Bose–Hubbard model on the trellis lattice at filling 1/2

Each site of the infinite trellis lattice (the 3.3.3.4.4 tiling, of ladders joined by zigzag bonds) holds any number of bosons, n = b†b. A site has 2 leg bonds, 1 rung bond and 2 zigzag bonds.
H = −Σ_leg K_ij − Σ_rung K_ij − ¼ Σ_zigzag K_ij + Σ u_i, with K_ij = b_i†b_j + h.c. and u = (3/2)n(n − 1).
Bound e, the lowest energy per site at mean density ⟨n⟩ = 1/2.

Bounds and percentage ranges are rounded outwards (lower ends down, upper ends up). Gaps and other percentages come from the printed numbers.

Anderson's bound writes H as a sum of overlapping cluster Hamiltonians h, each at least its lowest level. A chemical potential handles the density: replacing u by v = u + 2.2n shifts e by 1.1. Each h conserves N = Σ n, so small N can be diagonalized (levels at or near the minimum are rounded down, to certified floors). For the tail of large N, h is bounded by a sum of one-site floors, since ±K_ij ≤ n_i + n_j.
A leg bond has h = −K₁₂ + (2/7)(v₁ + v₂). On |1, 1⟩, |2, 0⟩ (symmetrized) it is [44/35, −2; −2, 74/35]. For N = 0…2 the lowest levels are 0, −0.3715, −0.36. For whole n the floor is (3/7)n² − 0.8n ≥ 0.6n − 38/35 on each end, so h ≥ 0.6N − 76/35, which is at least −0.3715 from N = 3 on.
A rung bond has the same h as a leg bond.
A zigzag bond has 1/4 times the h of a leg bond.
So e ≥ −1.1 − 0.3715 + 1/2 × (−0.3715) − 0.0929 ≥ −1.751.

For the star of bonds around a site, let h be 0.56u + 1.29n at the centre, plus the mean of 0.26u + 0.77n − K over its 2 leg neighbours, plus 0.13u + 0.38n − 0.5K for its rung neighbour, plus the mean of 0.05u + 0.21n − 0.25K over its 2 zigzag neighbours. For N = 0…6 the lowest levels are 0, −0.172, −0.2352, −0.2353, −0.196, −0.124, −0.019, and none is below 0.115 from there to N = 11. For whole n the floor is 0.84n² − 1.3n ≥ 0.2n − 0.66 on the centre, 0.195n² − 0.31n ≥ 0.2n − 0.315 on each of 2 tips, 0.195n² − 0.315n ≥ 0.2n − 0.32 on one tip and 0.0375n² − 0.0575n ≥ 0.2n − 0.435 on each of 2 tips, so h ≥ 0.2N − 2.48, which is at least −0.08 from N = 12 on. The stars add up to H with u replaced by u + 2.65n, so e ≥ −1.325 − 0.2353 ≥ −1.561.

Trial states bound e from above. The best Gutzwiller product of one-site states that was found has probabilities P(0), P(1), … ≈ 0.565, 0.373, 0.058, 0.004, <0.001, … with |⟨b⟩| = 0.69. From its unrounded amplitudes, on-site energy 0.2072 and hopping −1.6816 give e ≤ −1.474. Products of clusters of 2 sites, holding all the rung bonds, give −1.478. Those of 3 sites, holding 2/3 of the leg bonds, give −1.480. Those of 4 sites, holding 1/2 of the leg bonds and all the rung bonds, give −1.485.

In the table, a cluster's bonds first have equal weights within a class, each with its share of its ends. Then each u, n and bond gets its own weight. The chemical potential is optimized for every entry. Sectors up to the listed N (lower for a row's smaller clusters) are certified one by one, on symmetric states, which hold the lowest level by Perron–Frobenius. A star's rim is the bonds among its tips. Gaps from the reweighted bounds to −1.485 are relative to T = 1.68, the size of the hopping energy in the cluster product.
clusters | sites | N ≤ | states in the largest sector | e ≥ (equal) | e ≥ (reweighted) | gap | seconds
bonds | 2, 2, 2 | 24 | 13 | −1.751 | −1.751 | 16% | 0.2
triangles + rung bonds | 3, 2 | 5 | 12 | −1.667 | −1.643 | 9.4% | 0.09
4-rings + zigzag bonds | 4, 2 | 6 | 24 | −1.629 | −1.615 | 7.7% | 0.07
two triangles on one bond + rung bonds | 4, 2 | 6 | 44 | −1.659 | −1.638 | 9.1% | 0.1
stars | 6 | 11 | 1512 | −1.561 | −1.561 | 4.5% | 0.8
stars with their rims | 6 | 11 | 2240 | −1.570 | −1.561 | 4.5% | 1

For the stars, leaving the weights of n or of u unoptimized gives −1.561 or −1.561. With all weights free, also making equivalent sites agree on every P(n) up to n = 4 adds nothing visible. At the reweighted optimum (−1.561) the 6-site cluster has N = 3, and P(n) ≈ 0.547, 0.407, 0.045, 0.001, <0.001, … on a site of degree 5, against 0.561, 0.380, 0.056, 0.003, <0.001, … in the cluster product. Thus −1.561 ≤ e ≤ −1.485, and the Gutzwiller bound is too high by 0.65% to 5.2% of T.

With the hopping scaled by s, using reweighted stars:
s | e ≥ | Gutzwiller e ≤ | its largest |⟨b⟩|
1/4 | −0.331 | −0.283 | 0.62
1/2 | −0.723 | −0.654 | 0.67
3/4 | −1.137 | −1.057 | 0.69
5/4 | −1.989 | −1.897 | 0.70
3/2 | −2.419 | −2.324 | 0.70
2 | −3.285 (limited by the tail) | −3.184 | 0.70
As e is concave in s, the true hopping energy at s = 1 is at least (−3.285 + 1.485)/1 = −1.8 and at most (−1.485 + 0.331)/0.75 < −1.538.